Second-order bounds on the dipole moment μ_z of RbF

RbF has a bond of 2.35 Å, with z pointing from Rb to F. Ĥ is the Coulomb Hamiltonian of 8 electrons (10 more are frozen) in 7 orbitals: 4σ² 5σ² 2π⁴ of Hartree–Fock (RHF) in def2-TZVP (whose core potential replaces a further 28 electrons, not counted in the labels), and the span of their 3 most occupied MP2 natural virtuals. Its rounded integrals define a finite-basis problem, not the continuum one. Energies are in Eh, with totals counted from E(RHF) = −123.319 Eh. The Fock levels are 4σ −0.778, 5σ −0.402, 2π −0.400, 3π 1.210 and 6σ 1.315. Percentages are uncertified weights of vectors in excitations i → a of the RHF determinant (only the largest are listed).

ψ is the lowest of 142 ¹A₁ states (in C₂v), and A is the dipole moment μ_z, Σqz over all charges q, about the centre of nuclear charge (in D). Operators are projected on these states. Enclose ⟨A⟩ in ψ with a width quadratic in the error of the trial states φ: configuration interaction truncated by excitation rank. A sharp floor under the second level may be used. Bounds are rounded outwards. Widths are taken from the printed bounds; other table entries, intermediate steps and diagnostics use unrounded values.

As exceptions, shares of the width and ratios quoted in the text come from the printed numbers. The bound s on the sine of φ's angle to ψ is rounded up.

The one-electron matrix of A has the rounded eigenvalues −9.15, −9.07 (×2), −8.37 (×2), −8.14, 2.55, and the frozen electrons add 39.64. Filling the unrounded ones from either end with 4 pairs gives A₋ = −31.7 ≤ A ≤ A₊ = −5. The second ¹A₁ level (98% 2π → 3π), rounded down, is β = 0.994. A verified Cholesky factorization of Ĥ − β plus a rank-one term proves that only ψ lies below it (this step needs the whole matrix, and is not timed below). Let E and a be the means in φ, r = (Ĥ − E)φ, σ = ‖r‖ and f = (A − a)φ. By Temple and Eckart, the sine of φ's angle to ψ is at most s = σ/√(σ² + (β − E)²).

For x ⊥ φ, subtracting [Ĥ, |x⟩⟨φ| − |φ⟩⟨x|] from A leaves ⟨A⟩ unchanged since ψ is an eigenstate (the hypervirial theorem). In φ, the mean becomes a′ = a − 2⟨r, x⟩ and the spread ρ = ‖f − Kx‖, where K is Ĥ − E projected off φ. Splitting ψ along and across φ then puts ⟨A⟩ between a′ ∓ 2sρ + s²(A∓ − a′ ∓ 2σ‖x‖), and solving Kx ≈ f removes the term linear in s.

CISDTQ has E = −0.0991 and σ = 0.02159, so s = 0.02159/√(0.02159² + 1.0931²) ≈ 0.0198. It has a = −9.4748, ‖f‖ = 1.828 and ⟨r, f⟩ = 0.000356. On f, K has mean 1.8155 and root mean square 1.8352, so the best multiple is x = (1.8155/1.8352²) f = 0.539 f, with ρ = 1.828×√(1 − (1.8155/1.8352)²) ≈ 0.267. With x minimizing ρ among m vectors f, Kf, …:
m | ms | ρ | ‖x‖ | a′ | 2sρ | lower | upper
0 | – | 1.83 | 0 | −9.4748 | 0.0722 | −9.56 | −9.40
1 | 0.4 | 0.267 | 0.985 | −9.4752 | 0.0105 | −9.495 | −9.462
2 | 1 | 0.0761 | 1.02 | −9.4749 | 0.00301 | −9.487 | −9.470
4 | 2 | 0.0242 | 1.02 | −9.4751 | 0.000955 | −9.485 | −9.472
8 | 3 | 0.000545 | 1.02 | −9.4751 | 2.15×10⁻⁵ | −9.484 | −9.473
16 | 4 | 1.01×10⁻⁷ | 1.02 | −9.4751 | 4.00×10⁻⁹ | −9.484 | −9.473

At m = 8 the bounds are −9.4751 − 2.15×10⁻⁵ − 0.000390×(22.22 + 0.044) and −9.4751 + 2.15×10⁻⁵ + 0.000390×(4.48 + 0.044). The two terms in ρ are then 0.39% of the width, against 90% at m = 0. The last x is 75% 4σ → 6σ and 17% 5σ → 6σ, and its largest contributions to a′ − a are −0.00030 (5σ² 2π³ → 3π³ 6σ²), −0.00013 (5σ 2π⁴ → 3π⁴ 6σ) and 5.7×10⁻⁵ (4σ 5σ 2π³ → 3π³ 6σ²).

Diagonalization gives −9.4751, from which these errors are counted. Each row uses the first m within 15% of its best width, and the last column divides its width by 0.0391, the distance from RHF's −9.5142 to the uncertified true −9.4751 (A₋ or A₊ marks a bound no better than that):
φ | dimension | σ | s | error of a | of the last a′ | width at m = 0 | m used | lower | upper | relative width
RHF | 1 | 0.579 | 0.504 | −0.039 | −0.031 | 12 | 2 | −15.6 | −7.8 | 200
CISD | 30 | 0.145 | 0.133 | 0.00079 | −0.0017 | 1.5 | 2 | −9.91 | −9.35 | 14
CISDT | 72 | 0.138 | 0.126 | −0.0048 | −0.0013 | 1.4 | 2 | −9.87 | −9.36 | 13
CISDTQ | 121 | 0.0216 | 0.0198 | 0.00026 | −3.2×10⁻⁵ | 0.16 | 8 | −9.484 | −9.473 | 0.28
CISDTQ5 | 137 | 0.0125 | 0.0115 | −7.3×10⁻⁵ | −9.8×10⁻⁶ | 0.089 | 8 | −9.4781 | −9.4745 | 0.092

From CISD to CISDTQ5, s falls 12-fold, the plain width 17-fold and the corrected one 160-fold. The RHF value, −9.51422, is first excluded by CISDTQ, and CISDTQ5 proves that correlation in this space raises ⟨A⟩ by 0.0361 to 0.0398 D. Of the uncertified shift, 0.0391, changes of occupation (chiefly 5σ −0.019, 2π −0.041, 3π +0.041 and 6σ +0.019) supply 0.0267. The other 0.0124 is off-diagonal, A_pq times the density matrix, with its largest terms from 4σ–5σ (2×2.26×0.00215 ≈ 0.0097), 4σ–6σ (2×1.15×(−0.00249) ≈ −0.0057) and 2π–3π (4×0.252×0.00449 ≈ 0.0045).

Changing Rb–F from 2.35 Å, with new orbitals, CISDTQ5 gives:
Rb–F | RHF | range | s | m | ρ | a′ | lower | upper
2.00 Å | −7.342 | [−26.3, −2.3] | 0.011 | 8 | 0.00058 | −7.3083 | −7.3105 | −7.3077
2.70 Å | −11.451 | [−37, −6.7] | 0.012 | 8 | 0.00053 | −11.4036 | −11.4073 | −11.4029
3.20 Å | −14.096 | [−44.5, −9] | 0.013 | 8 | 0.00063 | −14.0397 | −14.0445 | −14.0388
3.80 Å | −17.188 | [−53.4, −12.1] | 0.013 | 8 | 0.00071 | −17.1290 | −17.1350 | −17.1281

So ⟨A⟩ falls at each step from 2.00 Å to 3.80 Å.